Sharing out the kinetic energy in H₆⁵⁺ as a piece of the triangular lattice

Nuclei 1–6, each of charge 1, are fixed in the xy plane at (0,2), (1,1), (2,0), (4,0), (5,1) and (7,1), with x in units of 0.4 and y in units of 0.4√3. An electron in ℝ³, at distances r₁, …, r₆ from them, has H = −½Δ − 1/r₁ − … − 1/r₆ in atomic units. How well do fragments of fewer than 6 nuclei bound its ground energy E from below?

Bounds are rounded outwards (lower ones down, upper ones up). Gaps, and the percentages of them closed, come from the printed bounds.

The point group is Cs, and no two sites are equivalent. The distances are
site | to 1 | to 2 | to 3 | to 4 | to 5 | to 6
1 | 0 | 0.8 | 1.6 | 2.12 | 2.12 | 2.88
2 | 0.8 | 0 | 0.8 | 1.39 | 1.6 | 2.4
3 | 1.6 | 0.8 | 0 | 0.8 | 1.39 | 2.12
4 | 2.12 | 1.39 | 0.8 | 0 | 0.8 | 1.39
5 | 2.12 | 1.6 | 1.39 | 0.8 | 0 | 0.8
6 | 2.88 | 2.4 | 2.12 | 1.39 | 0.8 | 0

If H is an average of Hamiltonians with charges on fewer sites, E is at least the average of their ground energies, since H's ground state is a trial state for each of these fragments. Single atoms do best with charge 6 each and the weights 1/6, 1/6, 1/6, 1/6, 1/6 and 1/6, which gives E ≥ −18. For more sites, a search with linear programs picks weights, and charges in steps of 0.5. Beyond pairs it skips some sets of sites, favouring the most spread out. Pairs are certified in spheroidal coordinates, larger fragments by Birman–Schwinger.

With nearest-neighbour pairs:
−½Δ − 3/r₁ − 3/r₂ (sites 0.8 apart) ≥ −9.119, weight 1/3
−½Δ − 3/r₃ − 3/r₄ (sites 0.8 apart) ≥ −9.119, weight 1/3
−½Δ − 3/r₅ − 3/r₆ (sites 0.8 apart) ≥ −9.119, weight 1/3
The charges add up: (1/3)(3) = 1 on {1}; (1/3)(3) = 1 on {2}; (1/3)(3) = 1 on {3}; (1/3)(3) = 1 on {4}; (1/3)(3) = 1 on {5}; (1/3)(3) = 1 on {6}. So E ≥ −(1/3)(9.119) − (1/3)(9.119) − (1/3)(9.119) ≥ −9.119.

With all pairs:
−½Δ − 3/r₁ − 3/r₄ (sites 2.12 apart) ≥ −6.001, weight 1/3
−½Δ − 3/r₂ − 3/r₅ (sites 1.6 apart) ≥ −6.627, weight 1/3
−½Δ − 3/r₃ − 3/r₆ (sites 2.12 apart) ≥ −6.001, weight 1/3
The charges add up: (1/3)(3) = 1 on {1}; (1/3)(3) = 1 on {2}; (1/3)(3) = 1 on {3}; (1/3)(3) = 1 on {4}; (1/3)(3) = 1 on {5}; (1/3)(3) = 1 on {6}. So E ≥ −(1/3)(6.001) − (1/3)(6.627) − (1/3)(6.001) ≥ −6.210.

With triples:
−½Δ − 2/r₁ − 2/r₃ − 2/r₅ (sites 1.6, 2.12, 1.39 apart) ≥ −5.024, weight 1/2
−½Δ − 2/r₂ − 2/r₄ − 2/r₆ (sites 1.39, 2.4, 1.39 apart) ≥ −5.103, weight 1/2
The charges add up: (1/2)(2) = 1 on {1}; (1/2)(2) = 1 on {2}; (1/2)(2) = 1 on {3}; (1/2)(2) = 1 on {4}; (1/2)(2) = 1 on {5}; (1/2)(2) = 1 on {6}. So E ≥ −(1/2)(5.024) − (1/2)(5.103) ≥ −5.064.

With quadruples:
−½Δ − 0.5/r₁ − 2/r₂ − 2/r₄ − 1.5/r₆ (sites 0.8, 2.12, 2.88, 1.39, 2.4, 1.39 apart) ≥ −5.049, weight 1/2
−½Δ − 1.5/r₁ − 2/r₃ − 2/r₅ − 0.5/r₆ (sites 1.6, 2.12, 2.88, 1.39, 2.12, 0.8 apart) ≥ −5.041, weight 1/2
The charges add up: (1/2)(0.5) + (1/2)(1.5) = 1 on {1}; (1/2)(2) = 1 on {2}; (1/2)(2) = 1 on {3}; (1/2)(2) = 1 on {4}; (1/2)(2) = 1 on {5}; (1/2)(1.5) + (1/2)(0.5) = 1 on {6}. So E ≥ −(1/2)(5.049) − (1/2)(5.041) ≥ −5.045.

All 6 nuclei together, with 9 Sturmian shells each, give −4.779 ≤ E ≤ −4.768 in 1.5 s. Gaps are measured from −4.768.
fragments | site sets tried | lower | gap/(−E) | previous gap closed | added time
atoms | 6 | −18 | 278% | – | –
nearest-neighbour pairs | 5 | −9.119 | 91% | 67% | 0.1 s
all pairs | 15 | −6.210 | 30% | 67% | 0.4 s
triples | 8 | −5.064 | 6.2% | 79% | 11 s
quadruples | 6 | −5.045 | 5.8% | 6% | 26 s

By weight, the chosen pairs are 1.95 apart, against 1.53 over all 15 pairs. Searching again without one pair takes −6.210 to −6.349 for {1,4}, −6.280 for {2,5} and −6.280 for {3,6}. The pair bound lets each fragment choose its own state, with these uncertified moments:
state | ⟨−½Δ⟩ | ⟨1/r⟩ at 1 | ⟨1/r⟩ at 2 | ⟨1/r⟩ at 3 | ⟨1/r⟩ at 4 | ⟨1/r⟩ at 5 | ⟨1/r⟩ at 6
{1,4}, charges 3, 3 | 4.18 | 1.70 | – | – | 1.70 | – | –
{2,5}, charges 3, 3 | 3.95 | – | 1.76 | – | – | 1.76 | –
{3,6}, charges 3, 3 | 4.18 | – | – | 1.70 | – | – | 1.70
all 6 | 1.5 | 0.663 | 1.08 | 1.29 | 1.35 | 1.16 | 0.697
On average they pay 4.10 of kinetic energy for 10.3 of attraction, where the real state pays 1.5 for 6.3.

The nuclei repel by at least 11.84, so the −9.119 from nearest-neighbour pairs, unlike the atoms' bound, puts this geometry above −0.5, the energy of hydrogen and 5 distant bare nuclei.